A sum of squares for free fermions on a strip of four triangles

The c are fermion operators, and n = c†c. There are N particles. Enclose the lowest eigenvalue E₀ of
  (a) H = −n₁ − n₆ − (c†₁c₂ + c†₁c₃ + c†₂c₃ + c†₂c₄ + c†₃c₄ + c†₃c₅ + c†₄c₅ + c†₄c₆ + c†₅c₆ + h.c.); N = 4
  (b) H = 4n₃ + 4n₄ + (2c†₁c₂ − c†₁c₃ + 2c†₂c₃ − c†₂c₄ − c†₃c₄ − c†₃c₅ + 2c†₄c₅ − c†₄c₆ + 2c†₅c₆ + h.c.); N = 4

Bounds are rounded outwards (lower ones down, upper ones up). Unless stated otherwise, percentages come from the rounded numbers as printed.

(a) The aim is to write the energy as a constant plus squares A†A, whose means cannot be negative. H is unchanged by complex conjugation and the site permutation (1 6)(2 5)(3 4). Average the ground state over the group that these generate, and write ≃ between operators that then have equal means. Then H ≃ −2n₁ − 4c†₁c₂ − 4c†₁c₃ − 4c†₂c₃ − 4c†₂c₄ − 2c†₃c₄. Take
  A₁ = c₂
    A₁†A₁ = n₂
  A₂ = 2c†₄ + 2c†₅ + 5c†₆
    A₂†A₂ = 33 − 4n₄ − 4n₅ − 25n₆ − (4c†₄c₅ + 10c†₄c₆ + 10c†₅c₆ + h.c.) ≃ 33 − 25n₁ − 4n₂ − 4n₃ − 20c†₁c₂ − 20c†₁c₃ − 8c†₂c₃
  A₃ = 6c†₂ + 3c†₃ + 5c†₄
    A₃†A₃ = 70 − 36n₂ − 9n₃ − 25n₄ − (18c†₂c₃ + 30c†₂c₄ + 15c†₃c₄ + h.c.) ≃ 70 − 36n₂ − 34n₃ − 36c†₂c₃ − 60c†₂c₄ − 30c†₃c₄
  (Σn − 4) ≃ −4 + 2n₁ + 2n₂ + 2n₃, whose mean is 0
Let W = 2A₁†A₁ + 3A₂†A₂ + A₃†A₃ + 23(Σn − 4), and compare it with the energy term by term:
operator | coefficient in W | in 15H
c†₁c₂ | 3·(−20) = −60 | −60
c†₁c₃ | 3·(−20) = −60 | −60
c†₂c₃ | 3·(−8) − 36 = −60 | −60
c†₂c₄ | −60 | −60
c†₃c₄ | −30 | −30
n₁ | 3·(−25) + 23·2 = −29 | −30
n₂ | 2 + 3·(−4) − 36 + 23·2 = 0 | 0
n₃ | 3·(−4) − 34 + 23·2 = 0 | 0
1 | 3·33 + 70 + 23·(−4) = 77 | 0
So 15H ≃ W − 77 − n₁. As ⟨W⟩ ≥ 0 and products of n's have means in [0, 1] and the other terms in [−½, ½], E₀ ≥ (−77 − 1)/15 = −26/5 = −5.2.

For an upper bound, take the state (unnormalized; a ket lists its sites' occupations, and its own creation operators stand in the order of those sites):
  |111100⟩ + |111010⟩ + 3|111001⟩ + 2|110101⟩ + 3|110011⟩ − |101110⟩ − |101101⟩ + 2|101011⟩ + 3|100111⟩ − |011101⟩ + |010111⟩ + |001111⟩ on sites 1, 2, 3, 4, 5 and 6, with ⟨c†₁c₂⟩ = ⟨c†₅c₆⟩ = 2/21, ⟨c†₁c₃⟩ = ⟨c†₂c₃⟩ = ⟨c†₄c₅⟩ = ⟨c†₄c₆⟩ = 5/42, ⟨c†₂c₄⟩ = ⟨c†₃c₅⟩ = 13/42, ⟨c†₃c₄⟩ = 2/7, ⟨n₁⟩ = ⟨n₆⟩ = 13/14
This gives −4·(2/21) − 8·(5/42) − 4·(13/42) − 2·(2/7) = −22/7 from the hopping and −2·(13/14) = −13/7 from the site terms. So ⟨H⟩ = −5.

Hence −5.2 ≤ E₀ ≤ −5, a gap of 6.4% of the energy that the trial state gains by hopping (3.143). Numerically (uncertified) E₀ ≈ −5.1079, so the upper bound has 54% of the slack. Of the unrounded lower bound's slack in the ground state, in shares rounded to add up, the squares in turn hold 92%, under 1%, under 1%, and the leftover terms 7%.

(b) Average as before. Then H ≃ 8n₃ + 8c†₁c₂ − 4c†₁c₃ + 8c†₂c₃ − 4c†₂c₄ − 2c†₃c₄. Take
  A₁ = c₂ + 2c₃ − 2c₄ − c₅
    A₁†A₁ = n₂ + 4n₃ + 4n₄ + n₅ + (2c†₂c₃ − 2c†₂c₄ − c†₂c₅ − 4c†₃c₄ − 2c†₃c₅ + 2c†₄c₅ + h.c.) ≃ 2n₂ + 8n₃ + 8c†₂c₃ − 8c†₂c₄ − 2c†₂c₅ − 8c†₃c₄
  A₂ = 3c†₁ − 2c†₂ + c†₃
    A₂†A₂ = 14 − 9n₁ − 4n₂ − n₃ + (6c†₁c₂ − 3c†₁c₃ + 2c†₂c₃ + h.c.) ≃ 14 − 9n₁ − 4n₂ − n₃ + 12c†₁c₂ − 6c†₁c₃ + 4c†₂c₃
  A₃ = 12c†₂ − 4c†₃ + 2c†₄ − c†₅
    A₃†A₃ = 165 − 144n₂ − 16n₃ − 4n₄ − n₅ + (48c†₂c₃ − 24c†₂c₄ + 12c†₂c₅ + 8c†₃c₄ − 4c†₃c₅ + 2c†₄c₅ + h.c.) ≃ 165 − 145n₂ − 20n₃ + 100c†₂c₃ − 56c†₂c₄ + 24c†₂c₅ + 16c†₃c₄
  (Σn − 4) ≃ −4 + 2n₁ + 2n₂ + 2n₃, whose mean is 0
Let W = 11A₁†A₁ + 24A₂†A₂ + A₃†A₃ + 122(Σn − 4):
operator | in W | in 36H
c†₁c₂ | 24·12 = 288 | 288
c†₁c₃ | 24·(−6) = −144 | −144
c†₂c₃ | 11·8 + 24·4 + 100 = 284 | 288
c†₂c₄ | 11·(−8) − 56 = −144 | −144
c†₃c₄ | 11·(−8) + 16 = −72 | −72
n₃ | 11·8 + 24·(−1) − 20 + 122·2 = 288 | 288
n₂ | 11·2 + 24·(−4) − 145 + 122·2 = 25 | 0
c†₂c₅ | 11·(−2) + 24 = 2 | 0
n₁ | 24·(−9) + 122·2 = 28 | 0
1 | 24·14 + 165 + 122·(−4) = 13 | 0
So 36H ≃ W − 13 − 28n₁ − 25n₂ + 4c†₂c₃ − 2c†₂c₅. Thus E₀ ≥ (−13 − 28 − 25 − 2 − 1)/36 = −23/12 ≥ −1.9167.

For an upper bound, take the product:
  5|110⟩ − 2|101⟩ on sites 1, 2 and 3, with ⟨c†₁c₂⟩ = ⟨c†₁c₃⟩ = 0, ⟨c†₂c₃⟩ = −10/29, ⟨n₃⟩ = 4/29
  2|101⟩ − 5|011⟩ on sites 4, 5 and 6, with ⟨c†₄c₅⟩ = −10/29, ⟨c†₄c₆⟩ = ⟨c†₅c₆⟩ = 0, ⟨n₄⟩ = 4/29
The blocks are created one after another. Between two of them, hopping has mean 0, and densities are independent. This gives 8·(−10/29) = −80/29 from the hopping and 8·(4/29) = 32/29 from the site terms. So ⟨H⟩ = −48/29 ≤ −1.6551.

Hence −1.9167 ≤ E₀ ≤ −1.6551, a gap of 9.5% of the energy that the trial state gains by hopping (2.759). Numerically E₀ ≈ −1.7780, so the lower bound has 53% of the slack. The squares hold 2%, 1%, under 1%, and the leftover terms 97%.